Ground-state phase diagram of the hard-core lattice gas on the centred rectangular lattice

The infinite centred rectangular lattice consists of the integer points (x, y) with x + y even, with metric R² = x² + 2y². Each site has an occupation n = 0 or 1, and H = Σ V nᵢnⱼ − Σ μ nᵢ, counting each pair once, with couplings labelled by symmetry class. No two particles may form a pair of class 1.

class | R² | example | pairs per site
1 | 3 | (0,0) to (1,1) | 2
3 | 8 | (0,0) to (0,2) | 1
4 | 11 | (0,0) to (3,1) | 2

Bound the ground-state energy per site, E₀, for all real V₃, V₄ and μ.

With spatial averages θ = ⟨n⟩ and P = ⟨nᵢnⱼ⟩, the energy per site is E = −μθ + V₃P₃ + 2V₄P₄. An inequality that holds in every state of a small cluster can be averaged over all the cluster's symmetry images. That makes it a linear constraint on these moments in any configuration, periodic or not. Below, a, b, c, … are the values on a cluster's sites, in order, and brackets give the classes of their pairs.

On the pair a (0,0), b (0,2) [in class 3], L₁ = ⟨b(1−a)⟩ = θ − P₃ ≥ 0.
On the triangle a (0,0), b (3,1), c (0,2) [ac in class 3; ab, bc in 4], the integer N = a−b+c has ⟨N⟩ = θ and ⟨N²⟩ = 3θ + 2P₃ − 4P₄, so N(N−1) ≥ 0 gives L₂ = θ + P₃ − 2P₄ ≥ 0.
On a (0,0), b (2,0), c (−1,1), d (1,1), e (0,2) [ac, ad, bd, ce, de excluded; ae in 3; bc in 4], L₃ = ⟨c(1−b)(1−d) + (1−a)(1−c)(1−d)(1−e)⟩ = 1 − 3θ + P₃ − P₄ ≥ 0.
On a (1,−1), b (−2,0), c (0,0), d (2,0), e (1,1) [ac, ad, ce, de excluded; bc, cd in a further class 2, with R² = 4; ae in 3; ab, be in 4], L₄ = ⟨ae(1−b) + (1−a)(1−c)(1−d)(1−e) + b(1−a)(1−c)(1−e)⟩ = 1 − 3θ + 2P₃ − 2P₄ ≥ 0.

These, with the obvious P₃ ≥ 0 and P₄ ≥ 0, enclose a polytope with 5 vertices. As E is linear, its least value at a vertex bounds E₀ from below.

vertex | k with Lₖ = 0 | θ | P₃ | P₄ | E
I | 1, 2 | 0 | 0 | 0 | 0
II | 1, 3 | 1/2 | 1/2 | 0 | (V₃ − μ)/2
III | 1, 2, 3, 4 | 1/3 | 1/3 | 1/3 | (V₃ + 2V₄ − μ)/3
IV | 3, 4 | 1/3 | 0 | 0 | −μ/3
V | 2, 4 | 1/4 | 0 | 1/8 | (V₄ − μ)/4

Periodic structures realize these:
I: the empty lattice.
II: particles only where x ≡ 0 mod 2 (2-site cell).
III: particles only where x ≡ 0 mod 3 (3-site cell).
IV: particles only where y ≡ 0 mod 3 (3-site cell).
V: particles only where 3x − y ≡ 0 mod 8 (4-site cell).

As all 5 are realized, the bound is always exact. A realized vertex is a ground state wherever no adjacent vertex (in brackets) is lower:
I: V₃ ≥ μ (II), V₃ + 2V₄ ≥ μ (III), μ ≤ 0 (IV), V₄ ≥ μ (V).
II: μ ≥ V₃ (I), 4V₄ + μ ≥ V₃ (III), μ ≥ 3V₃ (IV).
III: μ ≥ V₃ + 2V₄ (I), V₃ ≥ 4V₄ + μ (II), V₃ + 2V₄ ≤ 0 (IV), μ ≥ 4V₃ + 5V₄ (V).
IV: μ ≥ 0 (I), 3V₃ ≥ μ (II), V₃ + 2V₄ ≥ 0 (III), 3V₄ + μ ≥ 0 (V).
V: μ ≥ V₄ (I), 4V₃ + 5V₄ ≥ μ (III), 3V₄ + μ ≤ 0 (IV).

The last table starts from the box in which each moment has its own range, and admits the Lₖ by cluster size. It counts the region's vertices and those that a structure realizes. The searches whose results were kept took 0.04 s, with candidate clusters and inequalities already listed.

inequalities | vertices | realized | relative volume
none | 8 | 1 | 86.4
up to 2 sites | 6 | 1 | 43.2
up to 3 sites | 5 | 1 | 21.6
up to 5 sites | 5 | 5 | 1.00